Ground-state bootstrap of two coupled Kerr oscillators with one- and two-photon driving

Bosonic modes a and b have, with no cut-off on the number of quanta,
  H = a†²a² + 3(a† + a) + 2b†²b² − 4b†b − (b†² + b²) + 2(a†b† + ab).
Bound its lowest eigenvalue E₀ on both sides.

Bounds, including derived ones, are rounded outwards (lower ones down, upper ones up). Widths and growth factors come from the printed numbers.

Means are taken in a ground state, averaged over complex conjugation, so they are real. The equations of motion are
  [a, H] = 2a†a² + 2b† + 3
  [b, H] = 4b†b² + 2a† − 2b† − 4b
Stationarity, ⟨[O, H]⟩ = 0, gives
  O = a: 2⟨a†a²⟩ + 2⟨b⟩ + 3 = 0
  O = b: 4⟨b†b²⟩ + 2⟨a⟩ − 6⟨b⟩ = 0
  O = a²: 4⟨a†a³⟩ + 2⟨a²⟩ + 4⟨b†a⟩ + 6⟨a⟩ = 0
  O = a†b: −2⟨a†b†a²⟩ + 4⟨b†²ab⟩ + 2⟨a²⟩ − 2⟨ab⟩ − 4⟨b†a⟩ − 2⟨b²⟩ − 3⟨b⟩ = 0
  O = ab: 2⟨a†a²b⟩ + 4⟨b†ab²⟩ + 2⟨a†a⟩ − 4⟨ab⟩ − 2⟨b†a⟩ + 2⟨b†b⟩ + 3⟨b⟩ + 2 = 0
No operator lowers the ground energy, so ⟨O†[H, O]⟩ ≥ 0:
  O = a: −2⟨a†²a²⟩ − 2⟨ab⟩ − 3⟨a⟩ ≥ 0
  O = a†: 2⟨a†²a²⟩ + 4⟨a†a⟩ + 2⟨ab⟩ + 3⟨a⟩ ≥ 0
  O = b: −4⟨b†²b²⟩ − 2⟨ab⟩ + 2⟨b²⟩ + 4⟨b†b⟩ ≥ 0
  O = b†: 4⟨b†²b²⟩ + 2⟨ab⟩ − 2⟨b²⟩ + 4⟨b†b⟩ − 4 ≥ 0
  O = a†a: −2⟨ab⟩ − 3⟨a⟩ ≥ 0
  O = a†b: 2⟨a†²b†a²b⟩ − 4⟨a†b†²ab²⟩ − 2⟨a†a²b⟩ + 2⟨a†ab²⟩ + 8⟨a†b†ab⟩ + 2⟨b†ab²⟩ − 4⟨b†²b²⟩ + 3⟨b†ab⟩ − 4⟨ab⟩ + 2⟨b²⟩ + 4⟨b†b⟩ ≥ 0

For a short certificate, H equals −18.9 + v†Gv, where the positive pivots of G's Gaussian elimination show that it is a sum of squares:
  v = (b†b, a†a, b, a, b†, a†, 1), G = [2, 0, 1.43, −0.4514, −1.43, 0.4514, −4.634; 0, 1, 0.4127, −0.7324, −0.4127, 0.7324, −2.083; 1.43, 0.4127, 2.014, 0.5137, −1, 1.084, −3.031; −0.4514, −0.7324, 0.5137, 2.2653, 0.916, 0, 4.194; −1.43, −0.4127, −1, 0.916, 1.254, −0.5137, 4.461; 0.4514, 0.7324, 1.084, 0, −0.5137, 0.9007, −1.9264; −4.634, −2.083, −3.031, 4.194, 4.461, −1.9264, 16.7453], pivots ≈ 2.0, 1.0, 0.82, 0.048, 0.0043, 0.0042, 0.044
So E₀ ≥ −18.9.

By themselves, squares O†O with O above degree 2 add nothing, since their leading terms can't cancel. They count in the rows that impose both ⟨O†O⟩ ≥ 0 and ⟨O†[H, O]⟩ ≥ 0. The table has the least and greatest ⟨H⟩ that the constraints allow, for all O up to a degree, from exactly checked semidefinite duals. The width between them is relative to 1.90, the best upper bound's gain over the best coherent state, whose energy is about −16.488.

constraints | free moments | lower | upper | width | seconds
squares only | 37 | −18.3915 | none | — | 0.05
both, degree 2 | 51 | −18.3913 | −6.14 | 6.4 | 0.1
both, degree 3 | 120 | −18.386231 | −18.23 | 0.082 | 2
both, degree 4 | 228 | −18.38618721 | −18.3861815 | 3.0×10⁻⁶ | 27

A trial state with 30 oscillator states a mode gives E₀ ≤ −18.38618719. With constraints left out at degree 3, each bound's distance from the opposite end of the best interval, [−18.38618721, −18.38618719], grows by the factor in brackets:

restriction | lower | upper
O above degree 2 only annihilates | −18.3901 (×89) | −7.40 (×70)
O above degree 2 has at most one creation operator | −18.3880 (×41) | −12.12 (×40)
no O above degree 2 mixes modes | −18.3875 (×30) | −12.91 (×35)
⟨O†[H, O]⟩ ≥ 0 only to degree 2, stationarity kept | −18.38707 (×20) | −13.34 (×32)
⟨O†O⟩ only to degree 2 | −18.3900 (×87) | −15.42 (×19)

With ⟨H⟩ at most the trial state's energy, the constraints bound other means, beside uncertified values.

mean of | certified at degree 3 | an optimum with squares only
a†a | [2.24713, 2.24721] | 2.25
b†b | [2.23853, 2.23871] | 2.24
a†²a² | [4.04454, 4.04479] | 4.04
a† + a | [−2.90713, −2.90704] | −2.90
a†² + a² | [3.58909, 3.58925] | 3.58
a†b + b†a | [−3.97811, −3.97775] | −3.97
a†b† + ab | [−4.54256, −4.54230] | −4.54
a†b†ab | [5.37687, 5.37717] | 5.38

The best coherent state, rounded to a = −1.4 and b = 1.4, gives E₀ ≤ −16.475. The ratio ⟨a†²a²⟩/⟨a†a⟩² is in [0.8009, 0.8011], so the number distribution is narrower than Poisson's. The variance of a + a† is in [0.6319, 0.6328], below the vacuum's 1. The covariance of a†a and b†b is positive, in [0.34601, 0.34691].